Handy–Bessis bounds for the well 2x⁶ − 2x⁴ − 4x³

A particle on the whole line has H = ½p² + V, with V = 2x⁶ − 2x⁴ − 4x³ and ħ = m = 1. Bound the lowest level, E₀.

Bounds, including derived ones, are rounded outwards (lower ones down, upper ones up). Widths come from the printed numbers.

The lowest state has no node, so μₜ = ∫xᵗψ dx are the moments of a positive measure. For a test function h, (H − E)h = R with
  R = −0.5h″ + (2x⁶ − 2x⁴ − 4x³ − E)h.
At E = E₀, ∫Rψ dx = 0. Taking h = xᵗ gives
  2μₜ₊₆ − 2μₜ₊₄ − 4μₜ₊₃ − Eμₜ − 0.5t(t − 1)μₜ₋₂ = 0
With μ₀ = 1, in terms of E, μ₁, μ₂, μ₃, μ₄ and μ₅,
  μ₆ = 0.5E + 2μ₃ + μ₄
  μ₇ = 0.5Eμ₁ + 2μ₄ + μ₅
  μ₈ = 0.5 + 0.5E + 0.5Eμ₂ + 2μ₃ + μ₄ + 2μ₅
  μ₉ = E + 1.5μ₁ + 0.5Eμ₁ + 4μ₃ + 0.5Eμ₃ + 4μ₄ + μ₅

Their Hankel matrix must be positive. For instance,
  μ₄μ₆ − μ₅² = 0.5Eμ₄ + 2μ₃μ₄ + μ₄² − μ₅² ≥ 0
  μ₆μ₈ − μ₇² = 0.25E + 0.25E² + 0.25E²μ₂ + μ₃ + 2Eμ₃ + 0.5μ₄ + Eμ₄ + Eμ₅ − 0.25E²μ₁² − 2Eμ₁μ₄ − Eμ₁μ₅ + Eμ₂μ₃ + 0.5Eμ₂μ₄ + 4μ₃² + 4μ₃μ₄ + 4μ₃μ₅ − 3μ₄² − 2μ₄μ₅ − μ₅² ≥ 0
Where that fails, some h has R > 0, which the integral above forbids at E₀. At E = −3,
  h = x⁶ − 7x⁴ + 16x² − 9.5x + 6.2
  h″ = 30x⁴ − 84x² + 32
  R = 2x¹² − 16x¹⁰ − 4x⁹ + 46x⁸ + 9x⁷ − 16.6x⁶ − 45x⁵ − 10.4x⁴ − 24.8x³ + 90x² − 28.5x + 2.6
R is positive, with minimum 0.20 at x ≈ 1.20. As h > 0 too, the local energy E + R/h exceeds E, and E₀ > −3 (Barta).
At E = 2,
  h = x⁶ − 2x⁵ − 10x⁴ + 15x³ + 50x² − 40x − 50
  h″ = 30x⁴ − 40x³ − 120x² + 90x + 100
  R = 2x¹² − 4x¹¹ − 22x¹⁰ + 30x⁹ + 128x⁸ − 70x⁷ − 262x⁶ − 116x⁵ + 265x⁴ + 190x³ − 40x² + 35x + 50
R is positive, with minimum 4.3 at x ≈ −0.718. Here h changes sign at x ≈ −0.759 and 1.52. Kept only where h < 0, so that hR < 0, the test function is a trial state of energy below E, so E₀ < 2.
The table has the best bounds found as more moments are used, each with an exactly checked h. Diagonalization guides the search for E. The interval's width is relative to the first excitation energy, E₁ − E₀ ≈ 3.01.

moments up to | matrix size | E₀ | width | seconds
x⁶ | 4 | ≥ −5.2 | — | 0.01
x⁸ | 5 | ≥ −5.2 | — | 0.01
x¹⁰ | 6 | ≥ −3.8 | — | 0.02
x¹² | 7 | [−2.7, 0.8] | 1.2 | 0.02
x¹⁴ | 8 | [−2.6, −0.3] | 0.76 | 0.03
x¹⁶ | 9 | [−2.3, −1.20] | 0.37 | 0.03
x²⁰ | 11 | [−1.78, −1.50] | 0.093 | 0.04
x²⁴ | 13 | [−1.670, −1.612] | 0.019 | 0.08
x²⁸ | 15 | [−1.659, −1.6473] | 0.0039 | 0.1
x³² | 17 | [−1.6513, −1.6491] | 7.3×10⁻⁴ | 0.1
x⁴⁰ | 21 | [−1.650524, −1.650456] | 2.3×10⁻⁵ | 0.3

Any positive factor may multiply both the measure and the test function, which changes the recursion. With moments up to x²⁰, and factors scaled to the diagonalized state's size:

factor | E₀ | width
exp(−0.1x²) | [−1.75, −1.49] | 0.086
exp(−0.2x²) | [−1.73, −1.49] | 0.080
exp(−0.6x²) | [−1.72, −1.53] | 0.063
exp(−0.03x⁴) | [−1.73, −1.53] | 0.066
exp(−0.1x⁴) | [−1.671, −1.58] | 0.030
exp(−0.2x⁴) | [−1.660, −1.638] | 0.0073

With the factor exp(−0.2x⁴),
  R = −0.5h″ + 0.8x³h′ + (1.68x⁶ − 2x⁴ − 4x³ + 1.2x² − E)h
  1.68μₜ₊₆ − 2μₜ₊₄ − 4μₜ₊₃ + 0.4(2t + 3)μₜ₊₂ − Eμₜ − 0.5t(t − 1)μₜ₋₂ = 0
At E = −1.8,
  h = x⁸ − 2x⁷ − 1.7x⁶ + 2x⁵ + 2x⁴ + 3.8x² + 1.5x + 2.4
  h′ = 8x⁷ − 14x⁶ − 10.2x⁵ + 10x⁴ + 8x³ + 7.6x + 1.5
  h″ = 56x⁶ − 84x⁵ − 51x⁴ + 40x³ + 24x² + 7.6
  R = 1.68x¹⁴ − 3.36x¹³ − 4.856x¹² + 3.36x¹¹ + 22.36x¹⁰ − 10.8x⁹ − 14.016x⁸ + 1.32x⁷ − 25.828x⁶ + 27.4x⁵ + 28.94x⁴ − 26.6x³ − 2.28x² + 2.7x + 0.52
R is positive, with minimum 0.052 at x ≈ 1.19. Also h > 0, so E₀ > −1.8.
At E = −1,
  h = x⁶ + 3x⁵ − 7x³ − 5x² − 10x − 2
  h′ = 6x⁵ + 15x⁴ − 21x² − 10x − 10
  h″ = 30x⁴ + 60x³ − 42x − 10
  R = 1.68x¹² + 5.04x¹¹ − 2x¹⁰ − 21.76x⁹ − 14.4x⁸ + 12.8x⁷ + 35.64x⁶ + 17.8x⁵ + 15x⁴ − 49x³ − 7.4x² + 11x + 3
R is positive, with minimum 0.44 at x ≈ 0.719. Here h changes sign at x ≈ −0.216 and 1.71, so E₀ < −1.

moments up to | E₀ with this factor | width | seconds
x⁶ | ≥ −4.5 | — | 0.01
x⁸ | [−3.1, 2.3] | 1.8 | 0.02
x¹⁰ | [−3.1, −0.4] | 0.90 | 0.02
x¹² | [−2.3, −1.1] | 0.40 | 0.02
x¹⁴ | [−1.77, −1.23] | 0.18 | 0.03
x¹⁶ | [−1.73, −1.54] | 0.063 | 0.03
x²⁰ | [−1.660, −1.638] | 0.0073 | 0.05
x²⁴ | [−1.6521, −1.6497] | 8.0×10⁻⁴ | 0.08
x²⁸ | [−1.650525, −1.65029] | 7.8×10⁻⁵ | 0.1
x³² | [−1.650493, −1.6504713] | 7.2×10⁻⁶ | 0.1
x⁴⁰ | [−1.65047541, −1.65047523] | 6.0×10⁻⁸ | 0.3

E₀ is concave in the coefficient of x⁶ in V, with slope ⟨x⁶⟩. The same method gives E₀ ≥ −1.6999419 at 1.98 and E₀ ≥ −1.6023933 at 2.02. The chords to E₀ ≤ −1.65047523 at 2 put ⟨x⁶⟩ in [2.404, 2.474], and diagonalization gives 2.438.

Let E* be the lowest level for V = 2x⁶ − x⁴ − 4x³. With test functions exp(−0.2x⁴) h,
  R = −0.5h″ + 0.8x³h′ + (1.68x⁶ − x⁴ − 4x³ + 1.2x² − E)h
  1.68μₜ₊₆ − μₜ₊₄ − 4μₜ₊₃ + 0.4(2t + 3)μₜ₊₂ − Eμₜ − 0.5t(t − 1)μₜ₋₂ = 0
  μ₆ = (25E − 30μ₂ + 100μ₃ + 25μ₄)/42
  μ₇ = (25Eμ₁ − 50μ₃ + 100μ₄ + 25μ₅)/42
  μ₈ = (1050 + 625E − 750μ₂ + 1050Eμ₂ + 2500μ₃ − 2315μ₄ + 4200μ₅)/1764
At E = −1,
  h = x⁶ − 3x⁵ + 3x³ + 1.4x² + 3.5
  h′ = 6x⁵ − 15x⁴ + 9x² + 2.8x
  h″ = 30x⁴ − 60x³ + 18x + 2.8
  R = 1.68x¹² − 5.04x¹¹ − x¹⁰ + 4.04x⁹ + 20.352x⁸ − 18.6x⁷ − 6.52x⁶ + 2.2x⁵ − 14.58x⁴ + 19x³ + 5.6x² − 9x + 2.1
R is positive, with minimum 0.083 at x ≈ 1.07. Also h > 0, so E* > −1.
At E = 0.3,
  h = x⁴ + 2x³ − 8x − 6.8
  h′ = 4x³ + 6x² − 8
  h″ = 12x² + 12x
  R = 1.68x¹⁰ + 3.36x⁹ − x⁸ − 19.44x⁷ − 15.024x⁶ + 15.2x⁵ + 38.5x⁴ + 10.6x³ − 14.16x² − 3.6x + 2.04
R is positive, with minimum 0.059 at x ≈ 0.393. Here h changes sign at x ≈ −0.967 and 1.77, so E* < 0.3.
Moments up to x⁴⁰ put E* in [−0.50508196, −0.50508188], and E* − E₀ in [1.14539327, 1.14539353].